Temple and Schur bounds for V₄ as a three-armed star

Site 1 is V³⁺ (s = 1); sites 2, 3, 4 are V⁴⁺ (s = 1/2). H = Σ J Sᵢ·Sⱼ over 3 bonds (model values, cm⁻¹):
J = 44 on 1–3
J = 40 on 1–4
J = 30 on 1–2
Bound E(S), the lowest energy of total spin S, and find the ground state's spin.

Bounds are rounded outwards (lower ones down, upper ones up), and the squared elements w and the terms of Schur's sum are rounded up. Errors and differences come from the printed numbers.

With S(…) summing spins, H is H₀ = 40 S₁·S(2,3,4) plus V = −10 S₁·S₂ + 4 S₁·S₃. If S(2,4) and S(2,3,4) have spins a and b, H₀ has Kambe's levels ε = −20 b(b+1) + 20 S(S+1) − 40. Piece by piece,
  −10 S₁·S₂ ≥ −10×1×(1/2) = −5
  4 S₁·S₃ ≥ −4×(1/2)×(1 + 1) = −4
So V ≥ −5 − 4 = −9.

By Weyl, a sector's nth level is at least its nth ε − 9; ρ is this bound for n = 2. Its first Kambe state has ⟨H⟩ = η ≥ E, where each bond of V adds J × projection factors × the dot product of the groups it joins. V's squared elements w to other states follow from 6j symbols, and only nonzero ones are listed. Temple gives E ≥ η − Σw/(ρ − η) if η < ρ. The Schur complement gives E ≥ L if L < ρ and Σ w/(ε − 9 − L) ≤ η − L.

S = 1/2, 3 multiplets: (a, b) = (1, 3/2) at ε = −100, (0, 1/2) at −40, (1, 1/2) at −40.
  η = −100 − 10×(1/3)×(−5/2) + 4×(1/3)×(−5/2) = −95, and ρ = −49.
  To (0, 1/2) at −40: w = 10²×1/6 < 16.67
  To (1, 1/2) at −40: w = (−10 − 2×4)²×1/18 = 18
  Temple: E ≥ −95 − 34.67/46 ≥ −95.754.
  Schur: L = −95.742 works, as 16.67/46.742 + 18/46.742 ≤ 0.3567 + 0.3851 = 0.7418 ≤ 0.742.

S = 3/2, 3 multiplets: (a, b) = (1, 3/2) at ε = −40, (0, 1/2) at 20, (1, 1/2) at 20.
  η = −40 − 10×(1/3)×(−1) + 4×(1/3)×(−1) = −38, and ρ = 11.
  To (0, 1/2) at 20: w = 10²×5/12 < 41.67
  To (1, 1/2) at 20: w = (−10 − 2×4)²×5/36 = 45
  Temple: E ≥ −38 − 86.67/49 ≥ −39.769.
  Schur: L = −39.71 works, as 41.67/50.71 + 45/50.71 ≤ 0.8218 + 0.8874 = 1.7092 ≤ 1.71.

Diagonalization certifies −95.6729 ≤ E(1/2) ≤ −95.6728. Errors from that upper end, relative to η − E ≈ −95 + 95.6728 = 0.6728, with Schur and Ritz keeping the lowest Kambe states exactly:
  Weyl: ≥ −109 (1981%)
  Temple: ≥ −95.754 (12%)
  1 state: ≥ −95.742 (10%), ≤ −95 (100%)
Second-order perturbation theory, −95 − 16.67/60 − 18/60 ≈ −95.578, is too high by 14% of η − E.

For other spins Weyl gives E(5/2) ≥ 51 from (1, 3/2). So S = 1/2 is lowest, by between −39.71 + 95.6728 = 55.9628 and −38 + 95.6729 = 57.6729 cm⁻¹.